Landau levels with both Rashba and Dresselhaus coupling

An electron in the continuum plane has H = ½π² + 0.4(σ_xπ_y − σ_yπ_x) + 0.3(σ_xπ_x − σ_yπ_y) + σ_z, with π = p + (−y, x) for a field B = 2, Pauli matrices σ and ħ = m = e = 1. With n the Landau index, the parity (−1)ⁿσ_z is conserved. Enclose E, the second Landau level of parity +1.

Bounds, including intermediate ones, are rounded outwards (lower ones down, upper ones up). Relative gaps come from the printed numbers.

The state (n, σ_z) has energy 2(n + ½) + σ_z. The Rashba term joins (n, ↑) to (n + 1, ↓), with the squared element 2·2·0.4²(n + 1) = 0.64(n + 1). The Dresselhaus term joins (n, ↓) to (n + 1, ↑), with 0.36(n + 1). The sector is a chain with energies aᵢ and bonds bᵢ from i to i + 1:
i | n, spin | aᵢ | bᵢ²
0 | 0, ↑ | 2 | 0.64
1 | 1, ↓ | 2 | 0.72
2 | 2, ↑ | 6 | 1.92
3 | 3, ↓ | 6 | 1.44
4 | 4, ↑ | 10 | 3.2
5 | 5, ↓ | 10 | 2.16
6 | 6, ↑ | 14 | 4.48
7 | 7, ↓ | 14 | 2.88

Cutting the chain gives upper bounds. For lower bounds, Cauchy–Schwarz trades each bond b of the tail for shifts −w and −b²/w of its two sites. If the tail then stays above ε, there are at most as many levels below ε as negative pivots dᵢ = aᵢ − ε − bᵢ²/dᵢ₊₁.

Keep 3 sites, with w alternating between 0.62 and 0.22 from b₂ on. Site 3 becomes 6 − 0.22 − 1.92/0.62 ≥ 2.683, and site 4 becomes 10 − 0.62 − 1.44/0.22 ≥ 2.834. Every two sites these rise by 1.9 and 0.73. At ε = 2.677:
  d₂ = 3.323 − 0.62 ≈ 2.703
  d₁ = −0.677 − 0.72/2.703 ≈ −0.9434
  d₀ = −0.677 + 0.64/0.9434 ≈ 0.0014
With one negative pivot, E ≥ 2.677. The plain cut at ε = 2.699 has
  d₂ = 3.301
  d₁ = −0.699 − 0.72/3.301 ≈ −0.91712
  d₀ = −0.699 + 0.64/0.91712 ≈ −0.0012
With two negative pivots, E ≤ 2.699.

Keep 6 sites, with w alternating between 0.2 and 0.41 from b₅ on. Site 6 becomes 14 − 0.41 − 2.16/0.2 ≥ 2.7900000, and site 7 becomes 14 − 0.2 − 4.48/0.41 ≥ 2.8731707. Every two sites these rise by 0.40 and 0.88. At ε = 2.6779170:
  d₅ = 7.322083 − 0.2 ≈ 7.122083
  d₄ = 7.322083 − 3.2/7.122083 ≈ 6.8727762452
  d₃ = 3.322083 − 1.44/6.8727762452 ≈ 3.1125606835
  d₂ = 3.322083 − 1.92/3.1125606835 ≈ 2.7052275568
  d₁ = −0.677917 − 0.72/2.7052275568 ≈ −0.9440683625
  d₀ = −0.677917 + 0.64/0.9440683625 ≈ 0.0000000084
With one negative pivot, E ≥ 2.6779170. The plain cut at ε = 2.6779200 has
  d₅ = 7.32208
  d₄ = 7.32208 − 3.2/7.32208 ≈ 6.8850457
  d₃ = 3.32208 − 1.44/6.8850457 ≈ 3.11293106
  d₂ = 3.32208 − 1.92/3.11293106 ≈ 2.70529795
  d₁ = −0.67792 − 0.72/2.70529795 ≈ −0.94406444
  d₀ = −0.67792 + 0.64/0.94406444 ≈ −0.00000017
With two negative pivots, E ≤ 2.6779200.

In exact arithmetic, with gaps relative to the cyclotron energy 2:
sites | first w | lower | upper | relative gap | seconds
2 | 0.27 | 2.67 | 2.81 | 0.070 | 0.03
3 | 0.62 | 2.677 | 2.699 | 0.011 | 0.04
4 | 0.21 | 2.6779 | 2.6795 | 8.0e-4 | 0.04
5 | 0.45 | 2.677916 | 2.678017 | 5.1e-5 | 0.04
6 | 0.2 | 2.6779170 | 2.6779200 | 1.5e-6 | 0.04
8 | 0.2 | 2.6779170372 | 2.6779170392 | 1.0e-9 | 0.04

The eigenstate's weights on sites 0 to 5 are about 0.55457, 0.39823, 0.03918, 0.00776, 2.4e-4 and 1.5e-5 (uncertified). They give ⟨σ_z⟩ ≈ 0.188.

The first three levels of each parity:
parity | level | lower | upper
+1 | 1 | 1.11556 | 1.11557
+1 | 2 | 2.67791 | 2.67792
+1 | 3 | 4.58525 | 4.58526
−1 | 1 | −0.09545 | −0.09544
−1 | 2 | 2.80339 | 2.80340
−1 | 3 | 4.95040 | 4.95041
The ground level has parity −1, and the first gap lies between 1.21100 and 1.21102, against 2 without spin–orbit coupling.